Counting the bound states of a Coulomb potential with delayed screening

In the continuum in three dimensions, H = −½∇² + V(r) in atomic units, with V(r) = −(1/r + 0.05)e^(−0.05r). For E = 0, −0.01 and −0.05, limit the number N(ℓ) of levels below E with angular momentum ℓ, and the total Σ(2ℓ + 1)N(ℓ).

Limits and their constants are rounded outwards to the digits shown (lower ones down, upper ones up), before being turned into whole counts. The tables' limits and the percentages come from the printed numbers.

In t = ln r, N(ℓ) counts the levels of −d²/dt² − q below −λ², where λ = ℓ + ½ and q = r²(E − V)/0.5. At E = 0, q = r(2 + 0.1r)e^(−0.05r), which peaks at r ≈ 32. As q ≤ 33.6 ≤ 6.5², only ℓ ≤ 5 can count (Hardy). Each nodal interval needs its own share of ∫q₊^p dt, where q₊ = max(q, 0) (Bargmann for p = 1, otherwise Glaser–Martin–Grosse–Thirring):
∫q₊ dt = 80, times 1/2, gives N ≤ 40.00/λ
∫q₊² dt = 1800, times 3/16, gives N ≤ 337.5/λ³
∫q₊⁴ dt = 1396875, times 945/8192, gives N ≤ 161200/λ⁷
∫√q₊ dt ≈ 21.474, times 2/π, gives N ≤ 13.68, as V is monotonic (Calogero–Cohn)
Solvable wells in t, with y ∝ r^b, give both limits. Morse's c + A(2y − y²) has ⌈(√A − √(λ² − c))/|b| − ½⌉ levels. Pöschl and Teller's c + Ay/(1 + y)² has ⌈(√(A + b²/4) − 2√(λ² − c))/b − ½⌉ levels. A negative count means none. Interval arithmetic proves:
(a) Aimed at ℓ = 4, y = √(r/32) allows q ≥ −48.18 + 81(2y − y²), so N ≥ ⌈17.500 − 2√(λ² + 48.18)⌉.
(b) Aimed at ℓ = 0, y = r/35 allows q ≥ 33(2y − y²), so N ≥ ⌈5.244 − λ⌉.
(c) Aimed at ℓ = 4, y = (r/30)² allows q ≤ 8.84 + 104y/(1 + y)², so N ≤ ⌈4.624 − √(λ² − 8.84)⌉ for λ² > 8.84.
(d) Aimed at ℓ = 0, y = (r/27)^(5/4) allows q ≤ 0.11 + 140y/(1 + y)², so N ≤ ⌈8.979 − 8√(λ² − 0.11)/5⌉.
The table has the three integral limits that depend on λ, which are to be rounded down, and the lettered ones, which are to be rounded up. Then come the range that all the limits prove, Calogero and Cohn's included, and the true N from a validated node count.
ℓ | p=1 | p=2 | p=4 | (a) | (b) | (c) | (d) | proved | N
0 | 80.0 | 2700 | 20700000 | 3.58 | 4.74 | none | 8.39 | 5–9 | 6
1 | 26.7 | 100 | 9440 | 3.29 | 3.74 | none | 6.64 | 4–7 | 5
2 | 16.0 | 21.6 | 265 | 2.74 | 2.74 | none | 5.02 | 3–6 | 4
3 | 11.5 | 7.88 | 25.1 | 1.95 | 1.74 | 2.78 | 3.41 | 2–3 | 3
4 | 8.89 | 3.71 | 4.32 | 0.95 | 0.74 | 1.25 | 1.80 | 1–2 | 2
5 | 7.28 | 2.03 | 1.06 | −0.22 | −0.26 | −0.003 | 0.20 | 0 | 0
The total, 80, is bracketed by 5 + 12 + 15 + 14 + 9 = 55 and 9 + 21 + 30 + 21 + 18 = 99. For ℓ ≤ 5, Bargmann alone allows 464, and all the integrals 204. Numerically, as λ rises from ½, N drops at λ ≈ 1.205, 2.045, 2.884, 3.722, 4.559 and 5.392. These have Σλ ≈ 19.807 and Σλ³ ≈ 337.37, which are 50% and 99.96% of their Lieb–Thirring limits, 40.00 and 337.5.

At E = −0.01, q = (2r + 0.1r²)e^(−0.05r) − 0.02r², which peaks at r ≈ 19 and vanishes at 40.3. As q ≤ 21.45 ≤ 5.5², only ℓ ≤ 4 can count. The integrals are about 42.348, 606.30, 191690 and 14.377, so N ≤ 21.18/λ, 113.7/λ³, 22120/λ⁷ and 9.16.
(a) Aimed at ℓ = 0, y = r/19 allows q ≥ −0.09 + 20(2y − y²), so N ≥ ⌈3.972 − √(λ² + 0.09)⌉.
(b) Aimed at ℓ = 3, y = (r/18)^(5/2) allows q ≤ 7.99 + 56y/(1 + y)², so N ≤ ⌈2.535 − 4√(λ² − 7.99)/5⌉ for λ² > 7.99.
(c) Aimed at ℓ = 0, y = (r/18)^(3/4) allows q ≤ 22(2y − y²), so N ≤ ⌈5.754 − 4λ/3⌉.
ℓ | p=1 | p=2 | p=4 | (a) | (b) | (c) | proved | N
0 | 42.4 | 910 | 2840000 | 3.38 | none | 5.09 | 4–6 | 4
1 | 14.2 | 33.7 | 1300 | 2.44 | none | 3.76 | 3–4 | 3
2 | 8.48 | 7.28 | 36.3 | 1.45 | none | 2.43 | 2–3 | 2
3 | 6.06 | 2.66 | 3.44 | 0.45 | 0.89 | 1.09 | 1 | 1
4 | 4.71 | 1.25 | 0.60 | −0.54 | −0.26 | −0.24 | 0 | 0
The total, 30, is bracketed by 4 + 9 + 10 + 7 = 30 and 6 + 12 + 15 + 7 = 40.

At E = −0.05, q = (2r + 0.1r²)e^(−0.05r) − 0.1r², which peaks at r ≈ 8.2 and vanishes at 16.1. As q ≤ 8.63 ≤ 3.5², only ℓ ≤ 2 can count. The integrals are about 16.8763, 96.631, 4914.4 and 9.0747, so N ≤ 8.439/λ, 18.12/λ³, 567.0/λ⁷ and 5.78.
(a) Aimed at ℓ = 0, y = r/7.6 allows q ≥ −0.03 + 7.8(2y − y²), so N ≥ ⌈2.292 − √(λ² + 0.03)⌉.
(b) Aimed at ℓ = 2, y = r/8.9 allows q ≤ 0.99 + 7.8(2y − y²), so N ≤ ⌈2.293 − √(λ² − 0.99)⌉ for λ² > 0.99.
(c) Aimed at ℓ = 0, y = r/10 allows q ≤ 10(2y − y²), so N ≤ ⌈2.663 − λ⌉.
ℓ | p=1 | p=2 | p=4 | (a) | (b) | (c) | proved | N
0 | 16.9 | 145 | 72600 | 1.76 | none | 2.17 | 2–3 | 2
1 | 5.63 | 5.37 | 33.2 | 0.78 | 1.18 | 1.17 | 1–2 | 1
2 | 3.38 | 1.16 | 0.93 | −0.22 | −0.0004 | 0.17 | 0 | 0
The total, 5, is bracketed by 2 + 3 = 5 and 3 + 6 = 9.